Casimir bounds for Cu₁₂ as a tube of 4 stacked triangles

All 12 sites are Cu²⁺ (s = 1/2). H = Σ J Sᵢ·Sⱼ over 21 bonds (model values, cm⁻¹):
J = 100 on 1–2, 1–3, 2–3, 4–5, 4–6, 5–6, 7–8, 7–9, 8–9, 10–11, 10–12, 11–12
J = 60 on 1–4, 2–5, 3–6, 4–7, 5–8, 6–9, 7–10, 8–11, 9–12
Bound E₀, the lowest of its 4096 energies, by splitting H into solvable pieces.

Bounds are rounded outwards (lower ones down, upper ones up). Gaps, the slack and its shares come from the printed numbers.

If H is a sum of pieces, E₀ is at least the sum of their lowest eigenvalues. S(A) sums the spins on the sites A, so S(A)² = Σ s(s+1) + 2Σ Sᵢ·Sⱼ. Two such spins of sizes a and b, coupled to c (written a ⊗ b → c), have S(A)·S(B) = [c(c+1) − a(a+1) − b(b+1)]/2. Images are under the 12 symmetries generated by (2 3)(5 6)(8 9)(11 12), (1 2)(4 5)(7 8)(10 11) and (1 10)(2 11)(3 12)(4 7)(5 8)(6 9).

Minimizing each bond, E₀ ≥ −12×100×(1/2)×(1/2 + 1) − 9×60×(1/2)×(1/2 + 1) = −1305. That would need S₄·S(1,5,6,7) = −4×0.75 = −3, below its minimum −1.5.

A star is a site with some of its neighbours. A linear program shares the couplings among stars:
  30 S₄·S(1,5,6,7) ≥ −30×(1/2)×(2 + 1) = −45 [6 images]
  10 S₁·S(2,3,4) ≥ −10×(1/2)×(3/2 + 1) = −12.5 [6 images]
  20 S₄·S(1,5,6) ≥ −20×(1/2)×(3/2 + 1) = −25; likewise S₅·S(2,4,6), S₆·S(3,4,5), S₇·S(8,9,10), S₈·S(7,9,11) and S₉·S(7,8,12)
  40 S₁·S(2,3) ≥ −40×(1/2)×(1 + 1) = −40; likewise S₂·S(1,3), S₃·S(1,2), S₁₀·S(11,12), S₁₁·S(10,12) and S₁₂·S(10,11)
Pairs in several pieces get their full J: 2×40 + 2×10 = 100 on 1–2; 30 + 20 + 10 = 60 on 1–4; 2×30 + 2×20 = 100 on 4–5; 2×30 = 60 on 4–7 (and pairs equivalent by symmetry). So E₀ ≥ −6×45 − 6×12.5 − 6×25 − 6×40 = −735. No weights do better: ⟨Sᵢ·Sⱼ⟩ = −0.5 on 1–2, 1–3, 2–3, 4–5, 4–6, 5–6, 7–8, 7–9, 8–9, 10–11, 10–12, 11–12; −0.25 on 1–4, 2–5, 3–6, 4–7, 5–8, 6–9, 7–10, 8–11, 9–12 obeys all such inequalities at this energy. But it makes S(1,2,3)² = 2.25 + 2×(−3×0.5) = −0.75, below its minimum 0.75.

Adding triangles:
  30 S₄·S(1,5,6,7) ≥ −30×(1/2)×(2 + 1) = −45 [6 images]
  30 S₁·S(2,3,4) ≥ −30×(1/2)×(3/2 + 1) = −37.5 [6 images]
  20 S(1,2,3)² ≥ 20×(1/2)×(3/2) = 15; likewise S(10,11,12)²
  20 S(4,5,6)² ≥ 20×(1/2)×(3/2) = 15; likewise S(7,8,9)²
Pairs in several pieces get their full J: 40 + 2×30 = 100 on 1–2, 4–5; 2×30 = 60 on 1–4, 4–7 (and pairs equivalent by symmetry). Subtract the squares' s(s+1) terms, 240×0.75 = 180. So E₀ ≥ −6×45 − 6×37.5 + 2×15 + 2×15 − 180 = −615. Bicliques such as S(1,5)·S(2,4) gain nothing.

S(A)², S(B)² and S(A)·S(B) commute, so mixed pieces are solvable too, bonded or not:
  −(45/14) S₄·S(2,3,5,8,9) + (15/28) S(2,3,5,8,9)² is least at 1/2 ⊗ 3/2 → 2: −(45/14)×(3/4) + (15/28)×(15/4) = −45/112 [12 images]
  −(15/7) S(1,4)·S(7,8,9) + (15/28) S(1,4)² + (515/84) S(7,8,9)² is least at 1 ⊗ 1/2 → 3/2: −(15/7)×(1/2) + (15/28)×2 + (515/84)×(3/4) = 515/112 [6 images]
  30 S₄·S(1,5,6,7) + (15/4) S(1,5,6,7)² is least at 1/2 ⊗ 2 → 3/2: 30×(−3/2) + (15/4)×6 = −45/2 [6 images]
  (375/14) S₁·S(2,3,4) + (125/28) S(2,3,4)² is least at 1/2 ⊗ 3/2 → 1: (375/14)×(−5/4) + (125/28)×(15/4) = −1875/112 [6 images]
  (495/28) S(1,2,3)² ≥ (495/28)×(1/2)×(3/2) = 1485/112; likewise S(10,11,12)²
  −(155/14) S₁·S₅ ≥ −(155/14)×(1/2)×(1/2) = −155/56 [12 images]
  −(135/14) S₁·S₇ ≥ −(135/14)×(1/2)×(1/2) = −135/56; likewise S₂·S₈, S₃·S₉, S₄·S₁₀, S₅·S₁₁ and S₆·S₁₂
Pairs in several pieces get their full J: 495/14 + 2×375/14 + 125/14 + 2×15/14 = 100 on 1–2; 30 + 375/14 + 3×15/14 = 60 on 1–4; 125/14 + 15/2 + 15/14 − 2×45/14 − 155/14 = 0 on 1–5; 15/2 + 4×15/14 − 15/7 − 135/14 = 0 on 1–7; 2×15/14 − 15/7 = 0 on 1–8; 2×30 + 3×515/42 + 15/2 + 2×15/14 − 2×45/14 = 100 on 4–5; 2×30 + 4×15/14 − 2×15/7 = 60 on 4–7; 2×15/2 + 2×15/14 − 2×15/7 − 4×45/14 = 0 on 4–8 (and pairs equivalent by symmetry). Subtract the squares' s(s+1) terms, (5955/14)×(3/4) = 17865/56. So E₀ ≥ −12×45/112 + 6×515/112 − 6×45/2 − 6×1875/112 + 2×1485/112 − 12×155/56 − 6×135/56 − 17865/56 = −3870/7.

Any state's mean energy bounds E₀ from above. A collinear state with 2, 3, 4, 8, 9, 10 down frustrates 2–3, 5–6, 8–9, 11–12 and gives −8×25 − 9×15 + 4×25 = −235. In a coupled state Sᵢ acts as gᵢS(A) (projection theorem), with g = 1 at first. Joining A to B adds the energy K times the product S(A)·S(B), where K = Σ J gᵢgⱼ over the bonds between them:
  Align S(1,5) to 1: g = 1/2.
  Align S(2,6) to 1: g = 1/2.
  Align S(8,12) to 1: g = 1/2.
  S(8,12) with S₉, 1 ⊗ 1/2 → 1/2: product (0.75 − 2 − 0.75)/2 = −1, K = 100×(1/2) + 60×(1/2) = 80, energy −80; g scales by (2 − 1)/0.75 = 4/3 and −1/3.
  S(8,9,12) with S₁₀, 1/2 ⊗ 1/2 → 1: product (2 − 0.75 − 0.75)/2 = 0.25, K = 100×(2/3) = 200/3, energy 50/3; g scales by 1/2 and 1/2.
  S(8,9,10,12) with S₁₁, 1 ⊗ 1/2 → 1/2: product (0.75 − 2 − 0.75)/2 = −1, K = 60×(1/3) + 100×(1/2) + 100×(1/3) = 310/3, energy −310/3; g scales by (2 − 1)/0.75 = 4/3 and −1/3.
  S₄ with S(8…12), 1/2 ⊗ 1/2 → 1: product (2 − 0.75 − 0.75)/2 = 0.25, K = 0, energy 0; g scales by 1/2 and 1/2.
  S(2,6) with S₃, 1 ⊗ 1/2 → 1/2: product (0.75 − 2 − 0.75)/2 = −1, K = 100×(1/2) + 60×(1/2) = 80, energy −80; g scales by (2 − 1)/0.75 = 4/3 and −1/3.
  S(4,8…12) with S₇, 1 ⊗ 1/2 → 1/2: product (0.75 − 2 − 0.75)/2 = −1, K = 60×(1/2) + 100×(2/9) + 100×(−1/9) + 60×(1/3) = 550/9, energy −550/9; g scales by (2 − 1)/0.75 = 4/3 and −1/3.
  S(2,3,6) with S(4,7…12), 1/2 ⊗ 1/2 → 1: product (2 − 0.75 − 0.75)/2 = 0.25, K = 100×(2/3)×(2/3) + 60×(−4/27)×(2/3) = 1040/27, energy 260/27; g scales by 1/2 and 1/2.
  S(1,5) with S(2,3,4,6…12), 1 ⊗ 1 → 0: product (0 − 2 − 2)/2 = −2, K = 3×100×(1/3)×(1/2) + 100×(−1/6)×(1/2) + 2×60×(1/3)×(1/2) + 60×(4/27)×(1/2) = 595/9, energy −1190/9.
So E₀ ≤ −2×80 + 50/3 − 310/3 − 550/9 + 260/27 − 1190/9 = −11620/27, with S = 0.

method | certified E₀ | relative gap to −489.86
21 bonds | ≥ −1305.00 | 166%
+ 90 stars | ≥ −735.00 | 50%
+ 4 triangles | ≥ −615.00 | 26%
+ 9 bicliques | ≥ −615.00 | 26%
50 pieces as above | ≥ −552.86 | 13%
SDP, ⟨O†O⟩ ≥ 0 for O linear in the spins (10 moments, <0.1 s) | ≥ −855.01 | 75%
SDP, O quadratic (160 moments, 0.2 s) | ≥ −497.71 | 1.6%
collinear | ≤ −235.00 | 52%
coupled | ≤ −430.37 | 12%
diagonalization (blocks ≤ 297, <0.1 s) | −489.87 to −489.86 | 0

Uncertified ⟨Sᵢ·Sⱼ⟩, averaged over images, in the ground state (coupled state in brackets): −0.232 (−0.222) on 1–2, −0.504 (−0.389) on 1–4, −0.219 (−0.194) on 4–5, −0.207 (−0.224) on 4–7. The last split's slack, −489.86 + 552.86 = 63, divides among its pieces by how far their means in that state (from unrounded correlations) exceed their minima:
piece | mean | minimum | share with images
−(155/14) S₁·S₅ | −1.37 | −155/56 | 27%
−(45/14) S₄·S(2,3,5,8,9) + (15/28) S(2,3,5,8,9)² | 0.58 | −45/112 | 19%
30 S₄·S(1,5,6,7) + 3.75 S(1,5,6,7)² | −20.97 | −22.5 | 15%
−(15/7) S(1,4)·S(7,8,9) + (15/28) S(1,4)² + (515/84) S(7,8,9)² | 6.1 | 515/112 | 14%
−(135/14) S₁·S₇ | −1.3 | −135/56 | 11%
(375/14) S₁·S(2,3,4) + (125/28) S(2,3,4)² | −15.78 | −1875/112 | 9%
(495/28) S(1,2,3)² | 15.1 | 1485/112 | 6%
Rounding makes the shares total 101%.

Diagonalization finds S = 0 for the ground state. It puts other total spins, led by 1, above −442.35, so at least 47.51 cm⁻¹ higher.